Raising a lower bound with T1 and T2 operators, a few at a time: two C–N π bonds and one C–S σ bond of the thiocyanate ion with its N–C bond stretched to 1.35 Å

The thiocyanate ion (CNS⁻, SMILES N#C[S-]), with its N–C bond stretched from 1.16 to 1.35 Å. It lies along z. Bond lengths in Å: C–S 1.62. We keep 6 electrons in 6 atom-centred combinations of RHF/6-31G* orbitals, and freeze the other 24. They are 1 = sp(C→S), 2 = sp(S→C), 3 = px(N), 4 = px(C), 5 = py(N), 6 = py(C).

Let a_p and b_p remove an up and a down electron from orbital p, and E_pq = a_p†a_q + b_p†b_q. Then H = Σ h_pq E_pq + ½ Σ (pq|rs) (E_pq E_rs − δ_qr E_ps) is defined by these rounded integrals, with h_pq = h_qp and (pq|rs) = (qp|rs) = (rs|pq). Any others are set to zero. That can drop small repulsion integrals, apart from their mean field, which we add to h. With that and the rounding, this H is only a model of the active space. Energies are in millihartree.
h11 = −2542, h22 = −1673, h33 = −2105, h44 = −2185, h55 = −2105, h66 = −2185, h12 = −529, h34 = −126, h56 = −126
(11|11) = 828, (11|22) = 465, (11|33) = 292, (11|44) = 591, (11|55) = 292, (11|66) = 591, (22|22) = 592, (22|33) = 207, (22|44) = 349, (22|55) = 207, (22|66) = 349, (33|33) = 676, (33|44) = 336, (33|55) = 608, (33|66) = 328, (44|44) = 584, (44|55) = 328, (44|66) = 526, (55|55) = 676, (55|66) = 336, (66|66) = 584
(12|12) = 18, (14|14) = 72, (16|16) = 72, (23|23) = 2, (24|24) = 3, (25|25) = 2, (26|26) = 3, (34|34) = 7, (35|35) = 34, (46|46) = 29, (56|56) = 7
(11|12) = 34, (11|34) = −19, (11|56) = −19, (22|12) = 30, (22|34) = −17, (22|56) = −17, (33|12) = 3, (33|34) = −2, (33|56) = −2, (44|12) = 10, (44|34) = −5, (44|56) = −5, (55|12) = 3, (55|34) = −2, (55|56) = −2, (66|12) = 10, (66|34) = −5, (66|56) = −5
(13|14) = −8, (14|23) = 4, (14|24) = 2, (15|16) = −8, (16|25) = 4, (16|26) = 2, (34|56) = 5, (35|46) = 4

E₀ is the lowest energy of this finite-basis H for N↑ = 3 up and N↓ = 3 down electrons. Write u_p = a_p†a_p and d_p = b_p†b_p for the occupations. ⟨H⟩ is linear in the moments, the expectation values of normal-ordered products, which make up the reduced density matrices (RDMs). As H is real, we can take the state to be real, so that a product and its adjoint have the same moment. We also average every state over exchanging up and down, so that ⟨d1⟩ = ⟨u1⟩ and so on. Minimizing ⟨H⟩ over all values of the moments that meet a chosen set of necessary conditions is a semidefinite program, and gives a lower bound (the variational 2-RDM method, or bootstrap).

The N-representability conditions that we impose are:
- Sum rules: ⟨(N↑ − 3)X⟩ = ⟨(N↓ − 3)X⟩ = 0, where X is 1, a_p†a_q or b_p†b_q.
- The square O†O has ⟨O†O⟩ ≥ 0 for every real combination O of the operators in a chosen basis, so that their moment matrix ⟨A†B⟩ is positive semidefinite. It has a block for each way of changing N↑ and N↓, up to exchanging them: a†a (with b†b and 1), a†b, aa, ba, a†a†, a†b†, a and a†. Complete blocks give the P (pair), Q (hole pair) and G (particle–hole) conditions.

For a cubic operator O, the three-body terms cancel in the anticommutator {O†, O} = O†O + OO†, which we take as its square. So ⟨{O†, O}⟩ ≥ 0 is one more condition on the same moments (Erdahl). Cubic operators in the basis get blocks of their own, with entries ⟨{A†, B}⟩. The blocks are a†aa (with b†ba) and b†aa, which if complete give the T2 condition, and aaa and baa, which give T1.

This H is small enough to diagonalize, so we do that first. To make a trial state, we take the main kets of the exact lowest state, and optimize and round their amplitudes. This trial state, which we don't normalize, gives an upper bound. In its kets, pq creates the singlet pair a_p†b_q† + a_q†b_p†, and pp creates a_p†b_p†.
ψ = 200|12 34 56⟩ + 197|11 33 56⟩ + 197|11 34 55⟩ + 195|11 34 56⟩ + 182|12 33 56⟩ + 182|12 34 55⟩ + 144|11 33 66⟩ + 144|11 44 55⟩ + 142|22 34 56⟩ + 139|12 33 66⟩ + 139|12 44 55⟩ + 126|11 33 55⟩ + 123|22 33 56⟩ + 123|22 34 55⟩ + 105|22 33 66⟩ + 105|22 44 55⟩ + 104|12 33 55⟩ + 89|12 34 66⟩ + 89|12 44 56⟩ + 83|11 34 66⟩ + 83|11 44 56⟩ + 71|22 34 66⟩ + 71|22 44 56⟩ + 68|22 33 55⟩ + 28|12 44 66⟩ + 25|11 44 66⟩ + 25|22 44 66⟩ + 20|11 35 46⟩ + 20|12 35 46⟩ + 15|22 35 46⟩ − 12|11 33 44⟩ − 12|11 55 66⟩ − 12|12 33 44⟩ − 12|12 55 66⟩ + 11|14 23 56⟩ + 11|16 25 34⟩ + 10|14 23 55⟩ + 10|16 25 33⟩ − 9|22 33 44⟩ − 9|22 55 66⟩ − 9|33 44 56⟩ − 9|34 55 66⟩ − 7|33 44 66⟩ − 7|44 55 66⟩ − 6|33 44 55⟩ − 6|33 55 66⟩ + 5|14 23 66⟩ + 5|16 25 44⟩
Its energy is U ≈ −8409.856, and its correlation energy, counted from the determinant of its most occupied natural orbitals, is 92. The orbitals hold 1.16, 0.84, 1.18, 0.82, 1.18 and 0.82 electrons. By the gap we mean U minus the lower bound, and by a gain or loss a rise or fall of the lower bound. We also use E₀ to judge our progress and decide when to stop.

We start with every linear and quadratic operator in the basis. The bound is then −8416.76.

At each step we look for single operators or small groups that would rule out the current minimizer, and shortlist them, mainly by cheap estimates that use ψ. We try each candidate by solving again, and keep the one that raises the bound most per operator. Those that we show or work through are picked afterwards: the winner, and a sample that favours large gains and violations. Choices are made before rounding, and ties or very near ties are broken arbitrarily. Gains, losses and computed bounds follow from the rounded gaps, so a very small gain or loss shows as zero. Moments, matrix entries, weights and other diagnostics are each rounded from unrounded values, so they can disagree in the last digits, or show as zero when small. Numbers are computed in floating point unless they are called proved. Proved bounds are rounded outwards, and the windows between them come from the printed numbers, as do percentages. By the minimizer we mean the optimal moments, taken near their analytic centre if they aren't unique.

The dual solution is a certificate: it writes ⟨H⟩ as the bound plus nonnegative terms, such as weighted squares. A term's slack is its value in ψ, so the slacks add up to the gap and show where the bound, or ψ, falls short. In a tight certificate, an operator's square can therefore have a large weight only if the operator nearly annihilates ψ. A certificate's split into squares isn't unique, so squares that we quote in different places can come from different splits.

Step 1. The gap is 6.90. We try 29 candidates, and show 5.
Terms with most slack, taking at most one from each block: the square of u1 + d1 + 0.86 u4 − 3.38 + … with weight 375 has 2.3.
The off-diagonal moments that lower the minimizer's energy most, relative to ψ, are ⟨a1†b4†b1a4⟩ = −0.015 (−0.010 in ψ; coefficient 144 in ⟨H⟩, counting every term with this moment), ⟨a1†b6†b1a6⟩ = −0.015 (−0.010 in ψ; coefficient 144 in ⟨H⟩), ⟨a1†b1†b4a3⟩ = 0.011 (0.004 in ψ; coefficient −32 in ⟨H⟩) and ⟨a1†b1†b6a5⟩ = 0.011 (0.004 in ψ; coefficient −32 in ⟨H⟩).
Gains from some candidates: b6†a4a3 and b6†a6a5 → 0.01; b5a2a1, b6a2a1 and b2a5a1 → 0.07; b5a2a1, b6a2a1, b2a5a1 and b1a6a1 → 0.12; b1a6a1, b4a5a4 and b6a6a5 → 0.07; b4a4a3 → 0.01.
A larger group can help where its members can't. So when progress is slow, we may also add many of a block's operators at once, and repeatedly drop those that the certificate needs least. Of the groups along the way that are small enough for one step (never over 14) and keep over 15% of the gain that the pruning starts with, we take the one that gains most per operator. Blocks that are hardly violated or lack fewer than four operators are left out. A dash means that the operators added gain too little to be worth pruning, or that pruning left no such group. In blocks a†aa, b†aa and baa the pruning starts from only 64 of the missing operators.
block | lowest eigenvalue if complete | missing operators | gain from all | group left by pruning | its gain | per operator
a†aa | −0.0059 | 306 | 5.71 | – | – | –
b†aa | −0.0037 | 90 | 3.08 | b1†a3a1, b3†a2a1, b3†a6a5, b4†a2a1, b4†a4a3, b5†a2a1, b5†a5a3, b5†a6a3, b5†a6a4, b6†a2a1, b6†a5a3, b6†a5a4 | 0.66 | 0.055
aaa | −0.00075 | 20 | 0.06 | – | – | –
baa | −0.0036 | 90 | 3.62 | b4a2a1, b6a2a1, b1a4a1, b1a6a1, b1a3a2, b1a4a2, b2a4a2, b1a5a2, b1a6a2, b2a6a2 | 0.53 | 0.053
We keep b1†a3a1, b3†a2a1, b3†a6a5, b4†a2a1, b4†a4a3, b5†a2a1, b5†a5a3, b5†a6a3, b5†a6a4, b6†a2a1, b6†a5a3 and b6†a5a4.

Step 2. The gap is 6.24. We try 48 candidates, and show 4.
Slack in each block or other part of the certificate, leaving out any that rounds to zero: a†a 4.2, a†b 0.6, aa 0.1, ba 0.4, a†a† 0.1, a†b† 0.3, b†aa 0.5.
Gains from some candidates: b2†a3a1 → 0.12; b2†a4a2 → 0.12; b5†a5a4 → 0.07; b2a3a1, b4a4a3 and b6a6a3 → 0.06.
We again add many operators at once and prune them. In blocks a†aa, b†aa and baa the pruning starts from only 64 of the missing operators.
block | lowest eigenvalue if complete | missing operators | gain from all | group left by pruning | its gain | per operator
a†aa | −0.0048 | 306 | 5.05 | – | – | –
b†aa | −0.0037 | 78 | 2.42 | b1†a4a1, b1†a5a1, b1†a4a2, b1†a5a2, b1†a6a2, b2†a4a1, b2†a5a1, b2†a6a1, b4†a6a5 | 0.79 | 0.088
aaa | −0.00075 | 20 | 0.08 | – | – | –
baa | −0.0031 | 90 | 2.96 | b6a2a1, b1a5a1, b1a6a1, b1a5a2, b2a5a2, b1a6a2, b2a6a2, b3a5a3, b3a6a3, b3a5a4, b4a5a4, b4a6a4, b5a6a5, b6a6a5 | 1.06 | 0.076
We keep b2†a3a1, which takes two electrons from sp(C→S) and px(N) and puts one into sp(S→C).

If a square averages to −v at the minimizer, forcing it up to zero should raise the bound by about kv²/2, where k is its stiffness. A new operator often gains more than that, since it allows other squares too. One extra solve gives the stiffness of every square: 1/k = gᵀ(∇²Φ)⁻¹g, where g is the gradient of that average with respect to the independent moments, and Φ = −μ Σ log det is the interior-point solver's barrier, summed over the blocks and scalar inequalities, at the central path's point with μ = gap/200.

Step 3. The gap is 6.12. We try 48 candidates, and show 8.
The minimizer has ⟨u4d5⟩ = 0.286 (0.280 in ψ). For A = b4†a6a5, B = b5†a6a4, C = b6†a5a4 and D = b5†a6a3,
⟨{A†, A}⟩ = ⟨u4⟩ − ⟨u4d5⟩ − ⟨u4d6⟩ + ⟨u5u6⟩ = 0.00043
⟨{A†, B}⟩ = −⟨a4†b4†b5a5⟩ = 0.0024, ⟨{B†, B}⟩ = ⟨u5⟩ + ⟨u4u6⟩ − ⟨u4d5⟩ − ⟨u5d6⟩ = 0.145
⟨{A†, C}⟩ = ⟨a4†b4†b6a6⟩ = −0.0107, ⟨{B†, C}⟩ = −⟨a5†b5†b6a6⟩ = −0.139, ⟨{C†, C}⟩ = ⟨u6⟩ + ⟨u4u5⟩ − ⟨u4d6⟩ − ⟨u5d6⟩ = 0.236
⟨{A†, D}⟩ = −⟨a3†b4†b5a5⟩ = −0.0026, ⟨{B†, D}⟩ = ⟨u6a3†a4⟩ − ⟨d5a3†a4⟩ = −0.087, ⟨{C†, D}⟩ = 0, ⟨{D†, D}⟩ = ⟨u5⟩ + ⟨u3u6⟩ − ⟨u3d5⟩ − ⟨u5d6⟩ = 0.24
So O = A + 0.15B + 0.13C + 0.07D has ⟨{O†, O}⟩ = −0.00082, against 0.00061 in ψ.
Adding b4†a6a5 would give the enlarged matrix the lowest eigenvalue −0.0013, whose eigenvector's square has stiffness 44000, which suggests a gain of 0.04. It gains 0.13.
Other candidates:
add | lowest eigenvector of the enlarged matrix | eigenvalue −v | eigenvector's square in ψ | k | kv²/2 | gain
b1†a4a2 | 0.6 b4†a4a3 + 0.6 b3†a2a1 − 0.3 b3†a6a5 − 0.2 b1†a4a2 + … | −0.00055 | 0.00048 | 400000 | 0.06 | 0.09
b2†a4a1 | 0.7 b4†a4a3 − 0.4 b3†a6a5 + 0.3 b3†a2a1 + 0.1 b2†a4a1 + … | −0.00029 | 0.00029 | 420000 | 0.02 | 0.04
b2†a4a2 | 0.7 b3†a2a1 + 0.3 b6†a5a4 + 0.3 b4†a2a1 − 0.09 b2†a4a2 + … | −0.00022 | 0.00049 | 770000 | 0.02 | 0.04
b2†a4a2, b3†a4a3, b6†a6a4 | 0.7 b3†a4a3 + 0.5 b5†a6a3 + 0.3 b6†a5a3 + 0.2 b6†a6a4 + … | −0.0020 | 0.00039 | 57000 | 0.11 | 0.29
b5†a5a4 | 0.5 b5†a5a4 − 0.5 b4†a4a3 + 0.5 b6†a5a4 − 0.4 b5†a6a3 + … | −0.0011 | 0.00047 | 40000 | 0.02 | 0.05
a5a4a3 | a5a4a3 | −0.00036 | 0.00039 | 140000 | 0.01 | 0.01
b4a4a3, b5a5a3, b5a6a4 | b4a4a3 + 0.07 b5a6a4 − 0.06 b5a5a3 | −0.0010 | 0.00048 | 96000 | 0.05 | 0.07
We keep b4†a6a5, which takes two electrons from py(N) and py(C) and puts one into px(C).

Step 4. The gap is 5.99. We try 48 candidates, and show 10.
The minimizer has ⟨u1d5⟩ = 0.3528 (0.3509 in ψ) and ⟨a2†b2†b6a5⟩ = 0.012 (0.003 in ψ; coefficient 0 in ⟨H⟩). For A = b5†a2a1 and B = b2†a6a1,
⟨{A†, A}⟩ = ⟨u5⟩ + ⟨u1u2⟩ − ⟨u1d5⟩ − ⟨u2d5⟩ = 0
⟨{A†, B}⟩ = −⟨a2†b2†b6a5⟩ = −0.0116, ⟨{B†, B}⟩ = ⟨u2⟩ + ⟨u1u6⟩ − ⟨u1d2⟩ − ⟨u2d6⟩ = 0.20
So O = A + 0.06B has ⟨{O†, O}⟩ = −0.00067, against 0.0010 in ψ.
Adding b2†a6a1 would give eigenvalue −0.00072 and stiffness 200000, so we expect 0.05. It gains 0.08.
Other candidates:
add | eigenvector | −v | in ψ | k | kv²/2 | gain
a3†a2a1 | a3†a2a1 | −0.00019 | 0.0012 | 99000 | <0.01 | 0.00
b1†a2a1, b3†a4a1, b6†a6a2 | b1†a2a1 + 0.05 b6†a6a2 − 0.04 b3†a4a1 | −0.00079 | 0.00079 | 240000 | 0.07 | 0.11
b1†a5a1 | 0.9 b5†a2a1 − 0.4 b6†a2a1 − 0.04 b1†a5a1 | −0.00039 | 0.00064 | 190000 | 0.01 | 0.03
b1†a5a1, b1†a5a2, b2†a5a1 | 0.7 b5†a2a1 − 0.4 b2†a5a1 − 0.4 b1†a5a2 − 0.3 b6†a2a1 + … | −0.0015 | 0.00077 | 70000 | 0.08 | 0.16
b1†a6a2 | 0.8 b5†a2a1 − 0.5 b6†a2a1 − 0.06 b1†a6a2 | −0.00089 | 0.00071 | 150000 | 0.06 | 0.09
b5†a5a4 | 0.5 b4†a4a3 − 0.5 b5†a5a4 + 0.4 b5†a6a3 − 0.4 b6†a5a4 + … | −0.0012 | 0.00046 | 47000 | 0.03 | 0.05
b6†a6a3 | 0.6 b6†a6a3 − 0.5 b6†a5a4 + 0.5 b4†a4a3 + 0.3 b4†a6a5 + … | −0.0010 | 0.00040 | 44000 | 0.02 | 0.07
a6a4a3 | a6a4a3 | −0.00031 | 0.00040 | 150000 | 0.01 | 0.01
b6a2a1, b2a6a1, b2a5a2 | b6a2a1 − 0.1 b2a6a1 + 0.06 b2a5a2 | −0.00044 | 0.00052 | 130000 | 0.01 | 0.02
We keep b1†a6a2, which takes two electrons from sp(S→C) and py(C) and puts one into sp(C→S).

Step 5. The gap is 5.90. We try 47 candidates, and show 13.
(a) The minimizer has ⟨u3d4⟩ = 0.311 (0.307 in ψ). For A = b3†a4a3, B = b5†a6a3, C = b6†a5a3 and D = b5†a5a3,
⟨{A†, A}⟩ = ⟨u3⟩ + ⟨u3u4⟩ − ⟨u3d3⟩ − ⟨u3d4⟩ = 0.00222
⟨{A†, B}⟩ = −⟨a3†b6†b4a5⟩ = −0.01701, ⟨{B†, B}⟩ = ⟨u5⟩ + ⟨u3u6⟩ − ⟨u3d5⟩ − ⟨u5d6⟩ = 0.2360
⟨{A†, C}⟩ = −⟨a3†b5†b4a6⟩ = 0.00652, ⟨{B†, C}⟩ = −⟨a5†b5†b6a6⟩ = −0.1391, ⟨{C†, C}⟩ = ⟨u6⟩ + ⟨u3u5⟩ − ⟨u3d6⟩ − ⟨u5d6⟩ = 0.1459
⟨{A†, D}⟩ = −⟨a3†b5†b4a5⟩ = −0.0060, ⟨{B†, D}⟩ = ⟨u3a5†a6⟩ − ⟨d5a5†a6⟩ = −0.0145, ⟨{C†, D}⟩ = ⟨a5†a6⟩ − ⟨d3a5†a6⟩ − ⟨d5a5†a6⟩ = −0.1007, ⟨{D†, D}⟩ = ⟨u5⟩ + ⟨u3u5⟩ − ⟨u3d5⟩ − ⟨u5d5⟩ = 0.331
So O = A + 0.2B + 0.2C + 0.1D has ⟨{O†, O}⟩ = −0.00033, against 0.00084 in ψ.
Adding b3†a4a3 would give eigenvalue −0.0010 and stiffness 78000, so we expect 0.04. It gains 0.11.
(b) The minimizer has ⟨u2u3⟩ = 0.2512 (0.2480 in ψ). For A = a3†a2a1,
⟨{A†, A}⟩ = ⟨u3⟩ + ⟨u1u2⟩ − ⟨u1u3⟩ − ⟨u2u3⟩ = −0.00017
So O = A has ⟨{O†, O}⟩ = −0.00017, against 0.0012 in ψ.
Adding a3†a2a1 would give eigenvalue −0.00017 and stiffness 95000, so we expect less than 0.01. It gains 0.01.
Gains from other candidates: b1†a4a2 → 0.09; b2†a6a1 → 0.06; b2†a3a2 → 0.08; b2†a4a2, b3†a4a3 and b6†a6a4 → 0.27; b5†a4a3 → 0.05; b5†a5a4 → 0.07; b6†a6a3 → 0.09; a6a2a1 → 0.03; a6a2a1 and a6a4a3 → 0.12; a5a4a3 → 0.03; b5a2a1, b1a5a2 and b6a6a5 → 0.03.
We keep b3†a4a3, which takes two electrons from px(N) and px(C) and puts one into px(N).

Step 6. The gap is 5.79. We try 46 candidates, and show 9.
The minimizer has ⟨u1d2⟩ = 0.277 (0.272 in ψ) and ⟨u1u3⟩ = 0.3372 (0.3402 in ψ). For A = b3†a2a1, B = b1†a3a2, C = b2†a3a1 and D = b1†a3a1,
⟨{A†, A}⟩ = ⟨u3⟩ + ⟨u1u2⟩ − ⟨u1d3⟩ − ⟨u2d3⟩ = 0.00038
⟨{A†, B}⟩ = ⟨a1†b1†b3a3⟩ = −0.00206, ⟨{B†, B}⟩ = ⟨u1⟩ − ⟨u1d2⟩ − ⟨u1d3⟩ + ⟨u2u3⟩ = 0.20200
⟨{A†, C}⟩ = −⟨a2†b2†b3a3⟩ = 0.00212, ⟨{B†, C}⟩ = −⟨a1†b1†b2a2⟩ = −0.20701, ⟨{C†, C}⟩ = ⟨u2⟩ + ⟨u1u3⟩ − ⟨u1d2⟩ − ⟨u2d3⟩ = 0.24333
⟨{A†, D}⟩ = −⟨a1†b2†b3a3⟩ = 0.00245, ⟨{B†, D}⟩ = −⟨d1a1†a2⟩ + ⟨u3a1†a2⟩ = −0.0021, ⟨{C†, D}⟩ = ⟨a1†a2⟩ − ⟨d1a1†a2⟩ − ⟨d3a1†a2⟩ = −0.0873, ⟨{D†, D}⟩ = ⟨u1⟩ + ⟨u1u3⟩ − ⟨u1d1⟩ − ⟨u1d3⟩ = 0.2632
So O = A − 0.66B − 0.65C − 0.23D has ⟨{O†, O}⟩ = −0.00042, against 0.0014 in ψ.
Adding b1†a3a2 would give eigenvalue −0.00034 and stiffness 88000, so we expect 0.01. It gains 0.00.
Other candidates:
add | eigenvector | −v | in ψ | k | kv²/2 | gain
b1†a4a2 | 0.7 b4†a4a3 + 0.5 b3†a2a1 − 0.3 b6†a5a4 − 0.2 b1†a4a2 + … | −0.00059 | 0.00049 | 340000 | 0.06 | 0.07
b2†a5a1 | b6†a2a1 − 0.1 b5†a2a1 + 0.04 b1†a6a2 + 0.04 b2†a5a1 | −0.00035 | 0.00072 | 210000 | 0.01 | 0.04
b2†a3a2 | 0.5 b1†a3a1 + 0.5 b2†a3a2 + 0.4 b4†a4a3 − 0.3 b6†a5a4 + … | −0.00093 | 0.00049 | 120000 | 0.05 | 0.09
b2†a4a2, b6†a6a4 | 0.6 b3†a4a3 + 0.6 b5†a6a3 + 0.4 b6†a6a4 + 0.3 b6†a5a3 + … | −0.0018 | 0.00046 | 47000 | 0.08 | 0.16
b6†a6a3 | 0.6 b6†a6a3 − 0.5 b6†a5a4 + 0.4 b4†a4a3 + 0.3 b4†a6a5 + … | −0.0010 | 0.00048 | 40000 | 0.02 | 0.05
b6†a6a4 | 0.6 b5†a6a3 + 0.5 b3†a4a3 + 0.4 b6†a6a4 + 0.3 b4†a4a3 + … | −0.0010 | 0.00063 | 49000 | 0.02 | 0.04
a6a2a1 | a6a2a1 | −0.00031 | 0.00039 | 150000 | 0.01 | 0.01
b6a2a1, b2a5a2, b1a6a2 | b6a2a1 − 0.1 b1a6a2 + 0.09 b2a5a2 | −0.00051 | 0.00059 | 190000 | 0.02 | 0.03
We keep b2†a3a2, which takes two electrons from sp(S→C) and px(N) and puts one into sp(S→C). To see why b1†a3a1 and b2†a3a2 go together, note that b1†a3a1|12 34 56⟩ = −b2†a3a2|12 34 56⟩ and b1†a3a1|14 23 56⟩ = b2†a3a2|12 34 56⟩. In ψ, |12 34 56⟩ and |14 23 56⟩ have amplitudes 200 and 11, so they cancel in b1†a3a1 + 0.94 b2†a3a2. Its square averages to 0.0015 in ψ, against 0.26 for b1†a3a1 alone. The new certificate has b2†a3a2 in the square of b4†a2a1 − 0.91 b6†a5a4 − 0.63 b5†a5a3 + 0.35 b1†a3a1 + 0.24 b2†a3a2 + …, with weight 165.

Step 7. The gap is 5.70. We try 46 candidates, and show 12.
(a) The minimizer has ⟨a1†b1†b4a3⟩ = 0.0062 (0.0042 in ψ; coefficient −32 in ⟨H⟩). For A = b3†a2a1, B = b1†a4a2, C = b1†a3a1 and D = b2†a3a1,
⟨{A†, A}⟩ = ⟨u3⟩ + ⟨u1u2⟩ − ⟨u1d3⟩ − ⟨u2d3⟩ = 0.000383
⟨{A†, B}⟩ = ⟨a1†b1†b4a3⟩ = 0.00623, ⟨{B†, B}⟩ = ⟨u1⟩ − ⟨u1d2⟩ − ⟨u1d4⟩ + ⟨u2u4⟩ = 0.2440
⟨{A†, C}⟩ = −⟨a1†b2†b3a3⟩ = 0.00187, ⟨{B†, C}⟩ = ⟨a1†a3†a4a2⟩ = 0.2234, ⟨{C†, C}⟩ = ⟨u1⟩ + ⟨u1u3⟩ − ⟨u1d1⟩ − ⟨u1d3⟩ = 0.2622
⟨{A†, D}⟩ = −⟨a2†b2†b3a3⟩ = 0.0029, ⟨{B†, D}⟩ = 0, ⟨{C†, D}⟩ = ⟨a1†a2⟩ − ⟨d1a1†a2⟩ − ⟨d3a1†a2⟩ = −0.087, ⟨{D†, D}⟩ = ⟨u2⟩ + ⟨u1u3⟩ − ⟨u1d2⟩ − ⟨u2d3⟩ = 0.244
So O = A − 0.12B + 0.1C + 0.03D has ⟨{O†, O}⟩ = −0.000093, against 0.00058 in ψ.
Adding b1†a4a2 would give eigenvalue −0.00069 and stiffness 330000, so we expect 0.08. It gains 0.10.
(b) The minimizer has ⟨u3d3⟩ = 0.277 (0.281 in ψ). For A = b3a4a3, B = b5a5a4 and C = b6a6a4,
⟨{A†, A}⟩ = 1 − 2⟨u3⟩ − ⟨u4⟩ + ⟨u3u4⟩ + ⟨u3d3⟩ + ⟨u3d4⟩ = 0.00036
⟨{A†, B}⟩ = −⟨a3†b3†b5a5⟩ = 0.0105, ⟨{B†, B}⟩ = 1 − ⟨u4⟩ − 2⟨u5⟩ + ⟨u4u5⟩ + ⟨u4d5⟩ + ⟨u5d5⟩ = 0.236
⟨{A†, C}⟩ = −⟨a3†b3†b6a6⟩ = 0.0029, ⟨{B†, C}⟩ = ⟨a5†b5†b6a6⟩ = 0.140, ⟨{C†, C}⟩ = 1 − ⟨u4⟩ − 2⟨u6⟩ + ⟨u4u6⟩ + ⟨u4d6⟩ + ⟨u6d6⟩ = 0.15
So O = A − 0.07B + 0.05C has ⟨{O†, O}⟩ = −0.00027, against 0.00063 in ψ.
Adding b3a4a3, b5a5a4 and b6a6a4 would give eigenvalue −0.00027 and stiffness 190000, so we expect 0.01. They gain 0.02.
Gains from other candidates: b1†a2a1, b6†a5a1 and b6†a6a2 → 0.01; b1†a6a1 → 0.02; b1†a3a2, b2†a4a2 and b6†a6a4 → 0.26; b2†a5a2 → 0.05; b5†a4a3 → 0.03; b5†a5a4 → 0.05; b6†a4a3 → 0.01; b6†a6a3 → 0.07; b6†a6a4 → 0.04; a6a2a1 and a6a4a3 → 0.06.
We keep b1†a4a2, which takes two electrons from sp(S→C) and px(C) and puts one into sp(C→S). The new certificate has b1†a4a2 in the square of b4†a4a3 + 0.68 b4†a6a5 + 0.54 b1†a3a1 + 0.54 b3†a2a1 − 0.19 b1†a4a2 + …, with weight 109, and its cross terms with b1†a4a2 supply −22 of the coefficient −32 of ⟨a1†b1†b4a3⟩ in ⟨H⟩.

Step 8. The gap is 5.60. We try 45 candidates, and show 9.
add | eigenvector | −v | in ψ | k | kv²/2 | gain
b1†a3a2, b6†a6a3, b6†a6a4 | 0.5 b5†a6a3 − 0.5 b6†a6a3 − 0.3 b2†a3a1 + 0.3 b6†a6a4 + … | −0.0023 | 0.00033 | 32000 | 0.08 | 0.23
b2†a4a1 | 0.5 b3†a4a3 − 0.5 b1†a4a2 − 0.4 b2†a4a1 + 0.3 b3†a2a1 + … | −0.0012 | 0.00046 | 99000 | 0.07 | 0.08
b2†a4a2, b6†a6a3, b6†a6a4 | 0.6 b5†a6a3 − 0.4 b6†a6a3 + 0.4 b3†a4a3 + 0.3 b6†a6a4 + … | −0.0022 | 0.00042 | 32000 | 0.08 | 0.21
b5†a4a3 | 0.8 b5†a4a3 − 0.6 b5†a2a1 + 0.03 b1†a6a2 | −0.00040 | 0.00076 | 160000 | 0.01 | 0.05
b5†a5a4 | 0.5 b5†a5a4 + 0.5 b6†a5a4 − 0.5 b5†a6a3 − 0.3 b4†a4a3 + … | −0.0013 | 0.00038 | 49000 | 0.04 | 0.07
b6†a6a3 | 0.6 b6†a6a3 − 0.5 b6†a5a4 + 0.4 b4†a4a3 + 0.3 b4†a6a5 + … | −0.0012 | 0.00045 | 47000 | 0.03 | 0.05
b6†a6a4 | 0.6 b5†a6a3 + 0.5 b3†a4a3 + 0.4 b6†a6a4 − 0.2 b3†a6a5 + … | −0.0011 | 0.00064 | 52000 | 0.03 | 0.04
a5a2a1, a5a4a3 | 0.8 a5a4a3 − 0.6 a5a2a1 | −0.00056 | 0.00016 | 320000 | 0.05 | 0.08
b1a3a1, b3a4a3, b5a5a4 | b3a4a3 − 0.04 b5a5a4 + 0.03 b1a3a1 | −0.00035 | 0.00058 | 180000 | 0.01 | 0.02
We keep b2†a4a1, which takes two electrons from sp(C→S) and px(C) and puts one into sp(S→C). Note that (b2†a4a1)†|22 34 56⟩ = −(b1†a4a2)†|11 34 56⟩. These kets have amplitudes 142 and 195 in ψ, so they cancel in the adjoint of b2†a4a1 + 0.73 b1†a4a2. Its square averages to 0.030 in ψ, against 0.21 for b2†a4a1 alone. The new certificate has b2†a4a1 in the square of b4†a6a5 + 0.9 b3†a2a1 − 0.84 b4†a2a1 − 0.49 b1†a4a2 − 0.35 b2†a4a1 + …, with weight 87.

Step 9. The gap is 5.52. We try 40 candidates, and show 9.
add | eigenvector | −v | in ψ | k | kv²/2 | gain
b1†a4a1, b6†a6a3, b6†a6a4 | 0.5 b5†a6a3 − 0.4 b6†a6a3 + 0.4 b3†a4a3 + 0.3 b6†a6a4 + … | −0.0022 | 0.00048 | 35000 | 0.08 | 0.25
b2†a6a1 | b6†a2a1 + 0.2 b1†a6a2 + 0.2 b2†a6a1 + 0.1 b5†a2a1 | −0.00066 | 0.0010 | 240000 | 0.05 | 0.08
b2†a4a2, b6†a6a3, b6†a6a4 | 0.5 b5†a6a3 + 0.4 b3†a4a3 − 0.4 b6†a6a3 + 0.3 b6†a6a4 + … | −0.0024 | 0.00040 | 35000 | 0.10 | 0.28
b5†a5a4 | 0.5 b5†a5a4 − 0.5 b5†a6a3 + 0.4 b6†a5a4 + 0.3 b1†a4a2 + … | −0.0015 | 0.00051 | 51000 | 0.06 | 0.09
b6†a6a4 | 0.6 b5†a6a3 + 0.5 b3†a4a3 + 0.4 b6†a6a4 − 0.2 b6†a5a4 + … | −0.0012 | 0.00056 | 54000 | 0.04 | 0.04
a5a2a1, a5a4a3 | 0.8 a5a4a3 − 0.5 a5a2a1 | −0.00058 | 0.00018 | 280000 | 0.05 | 0.07
a6a2a1, a6a4a3 | 0.8 a6a2a1 − 0.5 a6a4a3 | −0.00058 | 0.00018 | 280000 | 0.05 | 0.07
a5a4a3 | a5a4a3 | −0.00033 | 0.00039 | 180000 | 0.01 | 0.01
b1a3a1, b3a4a3, b5a5a4 | b3a4a3 − 0.04 b5a5a4 + 0.03 b1a3a1 | −0.00045 | 0.00059 | 190000 | 0.02 | 0.03
We keep b2†a4a2, b6†a6a3 and b6†a6a4. Note that (b5†a6a3)†|12 34 55⟩ = −(b6†a6a4)†|12 33 56⟩. These kets have amplitudes 182 and 182 in ψ, so they cancel in the adjoint of b5†a6a3 + b6†a6a4. Its square averages to 0.016 in ψ, against 0.23 for b5†a6a3 alone. The new certificate has b6†a6a4 in the square of b3†a2a1 + 0.57 b5†a6a3 + 0.38 b6†a6a4 − 0.32 b3†a6a5 + …, with weight 223.

Step 10. The gap is 5.24. We try 39 candidates, and show 10.
(a) The minimizer has ⟨a1†b1†b6a6⟩ = −0.009 (−0.004 in ψ; coefficient 144 in ⟨H⟩) and ⟨u2d6⟩ = 0.1852 (0.1818 in ψ). For A = b6†a2a1, B = b1†a6a2, C = b2†a6a1 and D = b1†a6a1,
⟨{A†, A}⟩ = ⟨u6⟩ + ⟨u1u2⟩ − ⟨u1d6⟩ − ⟨u2d6⟩ = 0.0003
⟨{A†, B}⟩ = ⟨a1†b1†b6a6⟩ = −0.0087, ⟨{B†, B}⟩ = ⟨u1⟩ − ⟨u1d2⟩ − ⟨u1d6⟩ + ⟨u2u6⟩ = 0.2479
⟨{A†, C}⟩ = −⟨a2†b2†b6a6⟩ = 0.0033, ⟨{B†, C}⟩ = −⟨a1†b1†b2a2⟩ = −0.2088, ⟨{C†, C}⟩ = ⟨u2⟩ + ⟨u1u6⟩ − ⟨u1d2⟩ − ⟨u2d6⟩ = 0.2000
⟨{A†, D}⟩ = −⟨a1†b2†b6a6⟩ = 0.0088, ⟨{B†, D}⟩ = −⟨d1a1†a2⟩ + ⟨u6a1†a2⟩ = −0.0893, ⟨{C†, D}⟩ = ⟨a1†a2⟩ − ⟨d1a1†a2⟩ − ⟨d6a1†a2⟩ = −0.0036, ⟨{D†, D}⟩ = ⟨u1⟩ + ⟨u1u6⟩ − ⟨u1d1⟩ − ⟨u1d6⟩ = 0.289
So O = A + 0.7B + 0.7C + 0.2D has ⟨{O†, O}⟩ = −0.0033, against 0.0017 in ψ.
Adding b1†a6a1 and b2†a6a1 would give eigenvalue −0.0019 and stiffness 95000, so we expect 0.17. They gain 0.13, and separately they gain 0.03 and 0.11.
(b) The minimizer has ⟨u3u5⟩ = 0.3275 (0.3292 in ψ). For A = a5a4a3,
⟨{A†, A}⟩ = 1 − ⟨u3⟩ − ⟨u4⟩ − ⟨u5⟩ + ⟨u3u4⟩ + ⟨u3u5⟩ + ⟨u4u5⟩ = −0.00053
So O = A has ⟨{O†, O}⟩ = −0.00053, against 0.00039 in ψ.
Adding a5a4a3 would give eigenvalue −0.00053 and stiffness 200000, so we expect 0.03. It gains 0.05.
(c) The minimizer has ⟨u2d6⟩ = 0.1852 (0.1818 in ψ) and ⟨a1†b1†b6a6⟩ = −0.009 (−0.004 in ψ; coefficient 144 in ⟨H⟩). For A = b6†a2a1, B = b1†a6a2 and C = b2†a6a1,
⟨{A†, A}⟩ = ⟨u6⟩ + ⟨u1u2⟩ − ⟨u1d6⟩ − ⟨u2d6⟩ = 0.00031
⟨{A†, B}⟩ = ⟨a1†b1†b6a6⟩ = −0.0087, ⟨{B†, B}⟩ = ⟨u1⟩ − ⟨u1d2⟩ − ⟨u1d6⟩ + ⟨u2u6⟩ = 0.248
⟨{A†, C}⟩ = −⟨a2†b2†b6a6⟩ = 0.0033, ⟨{B†, C}⟩ = −⟨a1†b1†b2a2⟩ = −0.209, ⟨{C†, C}⟩ = ⟨u2⟩ + ⟨u1u6⟩ − ⟨u1d2⟩ − ⟨u2d6⟩ = 0.200
So O = A + 0.2B + 0.2C has ⟨{O†, O}⟩ = −0.00065, against 0.0013 in ψ.
Adding b2†a6a1 would give eigenvalue −0.00065 and stiffness 350000, so we expect 0.07. It gains 0.11.
Gains from other candidates: b1†a6a1, b2†a6a1 and b2†a5a2 → 0.28; b1†a3a2 → 0.03; b1†a5a2 and b2†a5a1 → 0.20; b5†a4a3 → 0.10; b4a2a1, b2a4a1 and b3a4a3 → 0.05; b1a5a1 and b5a6a5 → 0.00; b2a6a1 and b1a6a2 → 0.05.
We keep b2†a6a1, which takes two electrons from sp(C→S) and py(C) and puts one into sp(S→C). The new certificate has b2†a6a1 in the square of b6†a2a1 + 0.12 b1†a6a2 + 0.1 b2†a6a1 − 0.07 b5†a2a1, with weight 252.

Step 11. The gap is 5.13. We try 39 candidates, and show 11.
(a) The minimizer has ⟨u4d5⟩ = 0.286 (0.280 in ψ). For A = b5†a4a3 and B = b5†a2a1,
⟨{A†, A}⟩ = ⟨u5⟩ + ⟨u3u4⟩ − ⟨u3d5⟩ − ⟨u4d5⟩ = −0.0003
⟨{A†, B}⟩ = ⟨a1†a2†a4a3⟩ = 0.00047, ⟨{B†, B}⟩ = ⟨u5⟩ + ⟨u1u2⟩ − ⟨u1d5⟩ − ⟨u2d5⟩ = 0.0002
So O = A − 0.6B has ⟨{O†, O}⟩ = −0.00079, against 0.0012 in ψ.
Adding b5†a4a3 would give eigenvalue −0.00063 and stiffness 150000, so we expect 0.03. It gains 0.09.
(b) The minimizer has ⟨a5†a6⟩ = 0.447 (0.452 in ψ; coefficient −504 in ⟨H⟩). For A = a5a4a3, B = a6a2a1 and C = a5a2a1,
⟨{A†, A}⟩ = 1 − ⟨u3⟩ − ⟨u4⟩ − ⟨u5⟩ + ⟨u3u4⟩ + ⟨u3u5⟩ + ⟨u4u5⟩ = −0.0004
⟨{A†, B}⟩ = 0, ⟨{B†, B}⟩ = 1 − ⟨u1⟩ − ⟨u2⟩ − ⟨u6⟩ + ⟨u1u2⟩ + ⟨u1u6⟩ + ⟨u2u6⟩ = −0.0004
⟨{A†, C}⟩ = ⟨a1†a2†a4a3⟩ = 0.0005, ⟨{B†, C}⟩ = −⟨a5†a6⟩ + ⟨u1a5†a6⟩ + ⟨u2a5†a6⟩ = 0.0004, ⟨{C†, C}⟩ = 1 − ⟨u1⟩ − ⟨u2⟩ − ⟨u5⟩ + ⟨u1u2⟩ + ⟨u1u5⟩ + ⟨u2u5⟩ = 0.0003
So O = A + 0.8B − 0.7C has ⟨{O†, O}⟩ = −0.0017, against 0.00061 in ψ.
Adding a5a2a1, a6a2a1 and a5a4a3 would give eigenvalue −0.00075 and stiffness 180000, so we expect 0.05. They gain 0.11, and separately they gain 0.00, 0.02 and 0.02.
(c) The minimizer has ⟨u2d2⟩ = 0.1441 (0.1469 in ψ). For A = b2a2a1, B = b4a4a2 and C = b6a6a2,
⟨{A†, A}⟩ = 1 − ⟨u1⟩ − 2⟨u2⟩ + ⟨u1u2⟩ + ⟨u1d2⟩ + ⟨u2d2⟩ = 0.00010
⟨{A†, B}⟩ = −⟨a1†b2†b4a4⟩ = 0.0074, ⟨{B†, B}⟩ = 1 − ⟨u2⟩ − 2⟨u4⟩ + ⟨u2u4⟩ + ⟨u2d4⟩ + ⟨u4d4⟩ = 0.21
⟨{A†, C}⟩ = −⟨a1†b2†b6a6⟩ = 0.0078, ⟨{B†, C}⟩ = ⟨a4†b4†b6a6⟩ = −0.01, ⟨{C†, C}⟩ = 1 − ⟨u2⟩ − 2⟨u6⟩ + ⟨u2u6⟩ + ⟨u2d6⟩ + ⟨u6d6⟩ = 0.21
So O = A − 0.04B − 0.04C has ⟨{O†, O}⟩ = −0.00048, against 0.00045 in ψ.
Adding b2a2a1, b4a4a2 and b6a6a2 would give eigenvalue −0.00047 and stiffness 780000, so we expect 0.09. They gain 0.08, though none of them helps alone.
Gains from other candidates: b1†a4a1 → 0.04; b1†a5a1 and b1†a5a2 → 0.11; b1†a5a1, b1†a5a2 and b2†a5a1 → 0.21; b1†a5a1 and b2†a5a1 → 0.07; b1†a6a1 → 0.02; b1†a3a2 → 0.04; a5a2a1 and a5a4a3 → 0.08; a5a4a3 → 0.02.
We keep b5†a4a3, which takes two electrons from px(N) and px(C) and puts one into py(N). The new certificate has b5†a4a3 in the square of b5†a2a1 − 0.4 b5†a4a3 + 0.07 b6†a2a1 − 0.03 b1†a6a2 + …, with weight 375.

Step 12. The gap is 5.04. We try 46 candidates, and show 7.
Terms with most slack: the square of u1 + d1 + 0.98 u4 − 3.75 + … with weight 325 has 2.0.
(a) The minimizer has ⟨u4d5⟩ = 0.286 (0.280 in ψ). For A = b5†a4a3 and B = b5†a6a5,
⟨{A†, A}⟩ = ⟨u5⟩ + ⟨u3u4⟩ − ⟨u3d5⟩ − ⟨u4d5⟩ = 0.00033
⟨{A†, B}⟩ = ⟨a3†a4†a6a5⟩ = −0.00164, ⟨{B†, B}⟩ = ⟨u5⟩ + ⟨u5u6⟩ − ⟨u5d5⟩ − ⟨u5d6⟩ = 0.0053
So O = A + 0.3B has ⟨{O†, O}⟩ = −0.00018, against 0.00066 in ψ.
Adding b5†a6a5 would give eigenvalue −0.00037 and stiffness 330000, so we expect 0.02. It gains 0.08.
(b) The minimizer has ⟨u1d5⟩ = 0.3531 (0.3509 in ψ) and ⟨u1d2⟩ = 0.2746 (0.2720 in ψ). For A = b5†a2a1, B = b1†a5a2, C = b2†a5a1 and D = b1†a5a1,
⟨{A†, A}⟩ = ⟨u5⟩ + ⟨u1u2⟩ − ⟨u1d5⟩ − ⟨u2d5⟩ = 0.00029
⟨{A†, B}⟩ = ⟨a1†b1†b5a5⟩ = −0.00134, ⟨{B†, B}⟩ = ⟨u1⟩ − ⟨u1d2⟩ − ⟨u1d5⟩ + ⟨u2u5⟩ = 0.2010
⟨{A†, C}⟩ = −⟨a2†b2†b5a5⟩ = 0.00126, ⟨{B†, C}⟩ = −⟨a1†b1†b2a2⟩ = −0.20925, ⟨{C†, C}⟩ = ⟨u2⟩ + ⟨u1u5⟩ − ⟨u1d2⟩ − ⟨u2d5⟩ = 0.2486
⟨{A†, D}⟩ = −⟨a1†b2†b5a5⟩ = 0.0041, ⟨{B†, D}⟩ = −⟨d1a1†a2⟩ + ⟨u5a1†a2⟩ = −0.0017, ⟨{C†, D}⟩ = ⟨a1†a2⟩ − ⟨d1a1†a2⟩ − ⟨d5a1†a2⟩ = −0.0868, ⟨{D†, D}⟩ = ⟨u1⟩ + ⟨u1u5⟩ − ⟨u1d1⟩ − ⟨u1d5⟩ = 0.261
So O = A − 0.66B − 0.64C − 0.23D has ⟨{O†, O}⟩ = −0.0011, against 0.0014 in ψ.
Adding b1†a5a1, b1†a5a2 and b2†a5a1 would give eigenvalue −0.0010 and stiffness 160000, so we expect 0.08. They gain 0.21, and separately they gain 0.04, 0.01 and 0.00.
Gains from other candidates: b1†a4a1 → 0.04; b1†a5a1 and b2†a6a2 → 0.15; b1†a3a2 → 0.04; a5a2a1 and a6a2a1 → 0.02; b2a2a1, b4a4a2 and b6a6a2 → 0.12.
We keep b5†a6a5, which takes two electrons from py(N) and py(C) and puts one into py(N). The new certificate has b5†a6a5 in the square of b5†a2a1 + 0.93 b6†a2a1 − 0.79 b5†a4a3 − 0.34 b5†a6a5 + …, with weight 180.

Step 13. The gap is 4.96. We try 40 candidates, and show 10.
Off the diagonal, the energy is lowered most by ⟨a1†b4†b1a4⟩ = −0.018 (−0.010 in ψ; coefficient 144 in ⟨H⟩), ⟨a1†b1†b6a6⟩ = −0.008 (−0.004 in ψ; coefficient 144 in ⟨H⟩) and ⟨a1†b6†b1a6⟩ = −0.014 (−0.010 in ψ; coefficient 144 in ⟨H⟩).
add | eigenvector | −v | in ψ | k | kv²/2 | gain
b1†a4a1 | 0.5 b1†a4a2 + 0.5 b1†a4a1 + 0.4 b2†a4a2 + 0.4 b2†a4a1 + … | −0.00089 | 0.00043 | 82000 | 0.03 | 0.05
b1†a5a1, b1†a5a2, b2†a5a1 | 0.6 b2†a5a1 + 0.5 b1†a5a2 − 0.3 b1†a6a2 − 0.3 b2†a6a1 + … | −0.00091 | 0.00053 | 180000 | 0.07 | 0.19
b1†a3a2 | 0.5 b2†a3a1 + 0.5 b4†a4a3 + 0.5 b1†a3a2 + 0.3 b1†a3a1 + … | −0.0012 | 0.00032 | 73000 | 0.05 | 0.06
b1†a5a2 | 0.9 b5†a2a1 − 0.4 b6†a2a1 − 0.2 b1†a6a2 − 0.04 b1†a5a2 + … | −0.000056 | 0.00047 | 1500000 | <0.01 | 0.01
b3†a6a3 | 0.7 b5†a2a1 − 0.6 b5†a4a3 + 0.3 b6†a2a1 − 0.016 b3†a6a3 + … | −0.000039 | 0.00034 | 2100000 | <0.01 | 0.01
b4†a6a4 | 0.8 b5†a2a1 − 0.6 b5†a4a3 + 0.1 b6†a2a1 + 0.018 b4†a6a4 + … | −0.000047 | 0.00032 | 1800000 | <0.01 | 0.01
a5a2a1, a6a2a1 | 0.7 a6a2a1 − 0.7 a5a2a1 | −0.00033 | 0.00049 | 110000 | 0.01 | 0.02
b1a2a1, b2a2a1, b3a3a2 | 0.8 b2a2a1 − 0.6 b1a2a1 − 0.03 b3a3a2 | −0.00062 | 0.00048 | 420000 | 0.08 | 0.08
b2a2a1, b4a4a2 | b2a2a1 − 0.03 b4a4a2 | −0.00024 | 0.00038 | 870000 | 0.03 | 0.04
b3a4a3, b5a5a4, b6a6a4 | b3a4a3 − 0.06 b5a5a4 + 0.03 b6a6a4 | −0.000034 | 0.00059 | 200000 | <0.01 | 0.00
We keep b1†a5a1, b1†a5a2 and b2†a5a1. Note that (b1†a6a2)†|11 34 55⟩ = (b1†a5a1)†|12 34 56⟩. These kets have amplitudes 197 and 200 in ψ, so they cancel in the adjoint of b1†a6a2 − 0.98 b1†a5a1. Its square averages to 0.058 in ψ, against 0.25 for b1†a6a2 alone. The new certificate has b1†a5a1 in the square of b2†a5a1 − 0.77 b1†a6a2 + 0.77 b1†a5a2 + 0.48 b1†a5a1 + …, with weight 67.

Step 14. The gap is 4.77. We try 37 candidates, and show 8.
add | eigenvector | −v | in ψ | k | kv²/2 | gain
b1†a4a1 | 0.5 b1†a4a2 + 0.5 b1†a4a1 + 0.4 b2†a4a1 + 0.4 b2†a4a2 + … | −0.0010 | 0.00038 | 85000 | 0.04 | 0.06
b1†a3a2 | 0.5 b2†a3a1 + 0.5 b1†a3a1 + 0.5 b1†a3a2 − 0.3 b3†a2a1 + … | −0.0012 | 0.00029 | 100000 | 0.07 | 0.11
b2†a5a2 | 0.5 b6†a2a1 + 0.4 b2†a5a2 − 0.4 b2†a5a1 − 0.3 b1†a5a2 + … | −0.00021 | 0.00064 | 180000 | <0.01 | 0.01
b2†a6a2 | 0.5 b1†a6a2 + 0.5 b2†a6a1 + 0.3 b6†a2a1 − 0.3 b2†a6a2 + … | −0.00086 | 0.00055 | 160000 | 0.06 | 0.08
b4†a6a4 | 0.6 b5†a2a1 − 0.5 b5†a4a3 − 0.4 b2†a5a1 + 0.02 b4†a6a4 + … | −0.000063 | 0.00035 | 1800000 | <0.01 | 0.01
a3a2a1, a4a2a1 | 0.7 a3a2a1 − 0.7 a4a2a1 | −0.00010 | 0.00049 | 84000 | <0.01 | 0.00
b2a2a1, b5a5a1, b5a6a2 | b2a2a1 + 0.07 b5a6a2 − 0.07 b5a5a1 | −0.00038 | 0.00038 | 880000 | 0.06 | 0.09
b2a6a1, b1a6a2, b2a6a2 | 0.7 b1a6a2 − 0.7 b2a6a1 + 0.01 b2a6a2 | −0.00022 | 0.00051 | 370000 | 0.01 | 0.01
We keep b1†a3a2, which takes two electrons from sp(S→C) and px(N) and puts one into sp(C→S). Note that b1†a3a2|22 34 56⟩ = −b2†a3a1|11 34 56⟩. These kets have amplitudes 142 and 195 in ψ, so they cancel in b1†a3a2 + 0.73 b2†a3a1. Its square averages to 0.030 in ψ, against 0.21 for b1†a3a2 alone. The new certificate has b1†a3a2 in the square of b2†a3a1 + 0.84 b1†a3a2 + 0.73 b3†a6a5 + 0.47 b1†a3a1 + …, with weight 83.

At step 13 we also tried adding many operators at once and pruning them, but got no better small group. With 29 operators added, the bound is −8414.52 and the gap is 4.66. We stop here, after trying two more steps and undoing them, because they gain little per operator. The first one's best candidate, b1†a6a1, would gain only 0.06. Adding many operators at once and pruning them gives no better small group.

To judge what completing one block would gain, we can add up kv²/2 over the negative eigenvectors that it would have at the last minimizer:
block | lowest eigenvalue | Σ kv²/2 | gain
a†aa | −0.0034 | 10 | 3.47
b†aa | −0.0018 | 0.47 | 0.84
aaa | 0 | 0 | 0.00
baa | −0.0016 | 1.9 | 1.49
Completing every cubic block would leave a gap of 1.194.

To see which of the first 13 choices still matter, we take each out of the final basis in turn:
operators | gain when added | loss if removed now
b1†a3a1, b3†a2a1, b3†a6a5, b4†a2a1, b4†a4a3, b5†a2a1, b5†a5a3, b5†a6a3, b5†a6a4, b6†a2a1, b6†a5a3, b6†a5a4 | 0.66 | 2.03
b2†a3a1 | 0.12 | 0.12
b4†a6a5 | 0.13 | 0.05
b1†a6a2 | 0.09 | 0.19
b3†a4a3 | 0.11 | 0.16
b2†a3a2 | 0.09 | 0.12
b1†a4a2 | 0.10 | 0.06
b2†a4a1 | 0.08 | 0.06
b2†a4a2, b6†a6a3, b6†a6a4 | 0.28 | 0.33
b2†a6a1 | 0.11 | 0.17
b5†a4a3 | 0.09 | 0.15
b5†a6a5 | 0.08 | 0.09
b1†a5a1, b1†a5a2, b2†a5a1 | 0.19 | 0.24

A cheaper search takes the candidate with the highest score per operator at each step, without trying the others. Let −v be the lowest eigenvalue that the candidate's block would have at the minimizer, and s the average in ψ of that eigenvector's square. From the same start, each score picks up to 13 operators, and stops sooner if it finds no candidate that fits. These are its picks, and the gap after each:
By the violation v: b5a2a1, b6a2a1 and b2a5a1 → 6.83; b1a5a2 → 6.73; b3a2a1 and b4a2a1 → 6.68; b2a3a1 → 6.58; b1a3a2 → 6.45; b4a4a3 → 6.38; b6a6a5 → 6.30; b1a3a1, b2a3a2 and b1a4a2 → 6.13.
By the relative violation v/(v + s): a3a2a1 and a4a2a1 → 6.89; a5a2a1 and a6a2a1 → 6.85; b4a4a3 and b5a6a4 → 6.83; b4a6a5 → 6.81; b1a4a1 → 6.75; b6a6a3 → 6.74; b6a5a4 → 6.64; b3a4a3 → 6.63; b3a6a5 → 6.58; a5a4a3 → 6.57.
By their product v²/(v + s): b5a2a1, b6a2a1 and b2a5a1 → 6.83; b1a5a2 → 6.73; b3a2a1 and b4a2a1 → 6.68; b2a3a1 → 6.58; b1a3a2 → 6.45; b4a4a3 → 6.38; b1a3a1, b1a4a1 and b2a4a2 → 6.27; b1a4a2 → 6.07.
By the estimate kv²/2, capped at gap × v/(v + s): b5a2a1, b6a2a1 and b2a5a1 → 6.83; b1a5a2 → 6.73; b6a6a5 → 6.63; b2a6a2 → 6.55; b3a2a1, b4a2a1, b1a3a1 and b2a3a2 → 6.44; b2a3a1, b1a4a1 and b2a4a2 → 6.17.
The search above, which also added many operators at once and pruned them, left 6.12 after 13 operators.

The sum-of-squares certificate for the conditions that we chose, rounded to rational numbers and verified in exact arithmetic, proves E₀ ≥ −8414.52. These are some of its main squares:
weight | operator | slack
247 | b4†a2a1 − 0.53 b3†a4a3 − 0.42 b6†a5a4 − 0.29 b5†a5a3 + … | 0.16
208 | b3†a2a1 + 0.51 b5†a6a3 + 0.45 b3†a4a3 + 0.29 b6†a6a4 + … | 0.16
104 | b2†a5a1 + 0.78 b1†a5a2 − 0.76 b1†a6a2 − 0.65 b2†a6a1 + … | 0.14
88 | b2†a3a1 + 0.79 b1†a3a2 + 0.72 b3†a6a5 + 0.46 b1†a3a1 + … | 0.08
62 | b4†a4a3 + 0.67 b1†a3a1 − 0.65 b6†a5a4 + 0.52 b3†a4a3 + … | 0.07
32 | b1†a4a2 + 0.9 b3†a4a3 + 0.76 b2†a4a1 − 0.69 b4†a6a5 + … | 0.04

With the trial state, we have proved −8414.52 ≤ E₀ ≤ −8409.85, a window of 4.67, or 5.1% of ψ's correlation energy. Our earlier diagonalization gave E₀ ≈ −8409.91, so the lower bound is off by 4.61 and the upper by 0.06.